Moment hierarchy for the transverse-field Ising ferromagnet on the stacked Lieb lattice, J = (−1, −1, −1), h = 3

Spins 1/2 with Pauli matrices X, Y, Z sit on the infinite stacked Lieb lattice (identical layers directly above each other). Its 3D cell has three sites (A, B1, B2), and B1(0,1,0) is B1 shifted by (0,1,0) cells. Each cell's seven bonds form three symmetry classes:
class 1, J₁ = −1: A–B1, A–B1(0,1,0), A–B2, A–B2(1,0,0) (in a layer, making sheets)
class 2, J₂ = −1: A–A(0,0,1) (between layers, making chains)
class 3, J₃ = −1: B1–B1(0,0,1), B2–B2(0,0,1) (between layers, making chains)
H = Σ J ZᵢZⱼ − h Σ Xᵢ counts each bond once, with h = 3. Bound the ground-state energy per site, e.

Bounds and proved ranges are rounded outwards (lower ends down, upper ends up). Gaps and percentages come from the printed numbers.

Let z₁, z₂, z₃ be the means of ⟨ZZ⟩ over each class and x(A), x(B) those of ⟨X⟩ over each letter's sites. Then e = −(4/3)z₁ − (1/3)z₂ − (2/3)z₃ − x(A) − 2x(B). Squares give a first bound. Products are symmetrized, so that anticommuting strings cancel, and a string outside H is bounded by ±1.
Call A site 0 and B1, B2, B1(0,1,0), B2(1,0,0), A(0,0,1), A(0,0,−1) sites 1 to 6, with T₁ = Z₀Z₁+Z₀Z₂+Z₀Z₃+Z₀Z₄, T₂ = Z₀Z₅+Z₀Z₆ and T₃ = X₀. For V = −1.27 + 0.11 T₁ + 0.17 T₂ + T₃,
  0 ≤ V² = 1.6129 − 0.2794 T₁ − 0.4318 T₂ − 2.54 T₃ + 0.0121 T₁² + 0.0374 T₁T₂ + 0.22 T₁T₃ + 0.0289 T₂² + 0.34 T₂T₃ + T₃².
On average T₁ = 4z₁, T₂ = 2z₂, T₃ = x(A), T₁² ≤ 16, T₁T₂ ≤ 8, T₁T₃ = 0, T₂² ≤ 4, T₂T₃ = 0 and T₃² = 1, so −1.1176 z₁ − 0.8636 z₂ − 2.54 x(A) ≥ −3.2213.
Call B1 site 0 and A, A(0,−1,0), B1(0,0,1), B1(0,0,−1) sites 1 to 4, with T₁ = Z₀Z₁+Z₀Z₂, T₂ = Z₀Z₃+Z₀Z₄ and T₃ = X₀. For V = −1.27 + 0.22 T₁ + 0.17 T₂ + T₃,
  0 ≤ V² = 1.6129 − 0.5588 T₁ − 0.4318 T₂ − 2.54 T₃ + 0.0484 T₁² + 0.0748 T₁T₂ + 0.44 T₁T₃ + 0.0289 T₂² + 0.34 T₂T₃ + T₃².
On average T₁ = 2z₁, T₂ = 2z₃, T₃ = x(B), T₁² ≤ 4, T₁T₂ ≤ 4, T₁T₃ = 0, T₂² ≤ 4, T₂T₃ = 0 and T₃² = 1, so −1.1176 z₁ − 0.8636 z₃ − 2.54 x(B) ≥ −3.2213.
Multiplying by 0.386 and 0.772 and adding gives e ≥ −3.73027 + R, with the remainder R = −0.03916 z₁ + 0.00002 z₂ + 0.00004 z₃ − 0.01956 x(A) − 0.03912 x(B) (rounded away from zero). Since z₁ ≤ 1, z₂ ≥ −1, z₃ ≥ −1, x(A) ≤ 1 and x(B) ≤ 1, R ≥ −0.0979. So e ≥ −3.8282.

Any state bounds e from above. These repeat a unit along the given cell vectors, perhaps with commuting or disjoint gates on top, so that interval arithmetic can evaluate them on the infinite lattice.
optimized unit | repeated by | e ≤
three unentangled spins | (1,0,0) (0,1,0) (0,0,1) | −3.3178
three spins with 7 commuting gates exp(−iθSᶻSᶻ), one a bond, in local axes | (1,0,0) (0,1,0) (0,0,1) | −3.3437
one 15-site cluster | (1,0,0) (0,1,2) (0,1,−3) | −3.3346
one 15-site cluster joined by one 4-site, three 3-site and one 2-site gate | (1,1,−1) (1,−1,0) (0,1,2) | −3.3432

The matrix ⟨P†Q⟩ over any list of operators is positive semidefinite in every state. A ground state averaged over symmetries keeps its energy, so entries can be equated under translations and 16 point operations, and many vanish or coincide by spin symmetries and time reversal. Optimizing over the remaining entries, or moments, is a semidefinite program, whose dual certificate is verified in interval arithmetic. Lists are centred on A and B1, with 1 included, and reach is the sum of an operator's sites' distances from the centre, in bonds. For example, with A, B1, A(0,0,1), B2 as sites 0 to 3, the matrix's real part includes
P \ Q | Z₀ | Z₁ | Z₂ | Z₃ | iY₀
Z₀ | 1 | z₁ | z₂ | z₁ | x(A)
Z₁ | z₁ | 1 | ⟨Z₁Z₂⟩ | ⟨Z₁Z₃⟩ | 0
Z₂ | z₂ | ⟨Z₁Z₂⟩ | 1 | ⟨Z₁Z₂⟩ | 0
Z₃ | z₁ | ⟨Z₁Z₃⟩ | ⟨Z₁Z₂⟩ | 1 | 0
iY₀ | x(A) | 0 | 0 | 0 | 1

rung | operators added (how many at each centre) | moments | e ≥ | relative gap to −3.3437 | uncertified z₁, z₂, z₃, x(A), x(B) | seconds
1 | X, Y, Z to reach 1 (21+15); H's own bond strings to reach 1 (6+4) | 38 | −3.4780 | 4.0% | 0.56, 0.61, 0.52, 0.67, 0.75 | <0.1
2 | X, Y, Z to reach 2 (63+51) | 120 | −3.4006 | 1.7% | 0.57, 0.64, 0.51, 0.63, 0.73 | <0.1
3 | other Pauli strings on bonds to reach 1 (48+32) | 246 | −3.3745 | 0.92% | 0.55, 0.62, 0.49, 0.63, 0.74 | 0.2
4 | products of spins two steps apart to reach 2 (261+162) | 1272 | −3.3628 | 0.57% | 0.54, 0.62, 0.49, 0.63, 0.74 | 3
5 | X, Y, Z to reach 3 (153+123); H's own bond strings to reach 3 (28+20); three-spin products to reach 2 (405+162) | 4175 | −3.3539 | 0.31% | 0.55, 0.63, 0.49, 0.61, 0.74 | 45
Three-spin products live on connected triples.

Starting from rung 4's −3.3628, each group of operators is either dropped or extended by one shell, and the extensions' gains were used to choose rung 5:
operators | e ≥ if dropped | next reach (how many) | moments | e ≥ if extended
X, Y, Z | −3.3669 | 3 (153+123) | 2144 | −3.3562
H's own bond strings | −3.3634 | 3 (28+20) | 1543 | −3.3619
other Pauli strings on bonds | −3.3675 | 3 (224+160) | 3017 | −3.3586
products of spins two steps apart | −3.3745 | not run | – | –
three-spin products | absent | 2 (405+162) | 1414 | −3.3598
Dropping products of spins two steps apart costs most, 0.0117 or 61% of that rung's gap. Of the extensions that were run, that of X, Y, Z gains most, 0.0066 or 35% of that rung's gap.

Rung 5 raises the −3.8282 worked out above to −3.3539, with a separate certificate that isn't printed. So −3.3539 ≤ e ≤ −3.3437, which is 0.0259 to 0.0361 below the unentangled state's −3.3178. Quantum Monte Carlo on 1080 sites at temperature 1/10 gives an uncertified −3.3471 ± 0.0008. Minimizing and maximizing a mean under rung 4 and e ≤ −3.3437 bounds it too.
symmetry-averaged mean | rung 5, uncertified | best trial state | proved range
z₁ | 0.551 | 0.566 | 0.403 to 0.662
z₂ | 0.632 | 0.653 | 0.431 to 0.774
z₃ | 0.491 | 0.500 | not run
x(A) | 0.612 | 0.590 | not run
x(B) | 0.735 | 0.724 | 0.637 to 0.837
ZZ on A–B1(0,0,1) (2 steps) | 0.526 | not run | 0.361 to 0.649
ZZ on A–A(1,0,0) (2 steps) | 0.612 | not run | 0.389 to 0.766
ZZ on A–B1(1,0,0) (3 steps) | 0.519 | not run | 0.310 to 0.655
ZZ on A–A(1,0,1) (3 steps) | 0.609 | not run | not run
ZZ on A–B1(1,0,1) (4 steps) | 0.520 | not run | not run

At other values of h, rung 4 and a state with commuting gates, its repeating unit and angles chosen afresh for each row, give these bounds, beside some of the rung's uncertified means:
h | e ≥ | e ≤ | relative gap | x(A) | x(B) | ZZ on A–B1(0,0,1)
0 | −2.3334 | −2.3333 | 0.0043% | 0.00 | 0.00 | 1.00
1 | −2.4449 | −2.4446 | 0.012% | 0.17 | 0.25 | 0.95
2 | −2.7839 | −2.7801 | 0.14% | 0.37 | 0.50 | 0.80
4 | −4.1820 | −4.1431 | 0.94% | 0.88 | 0.93 | 0.17
5 | −5.1286 | −5.1132 | 0.30% | 0.96 | 0.97 | 0.06
7 | −7.0865 | −7.0820 | 0.064% | 0.98 | 0.99 | 0.02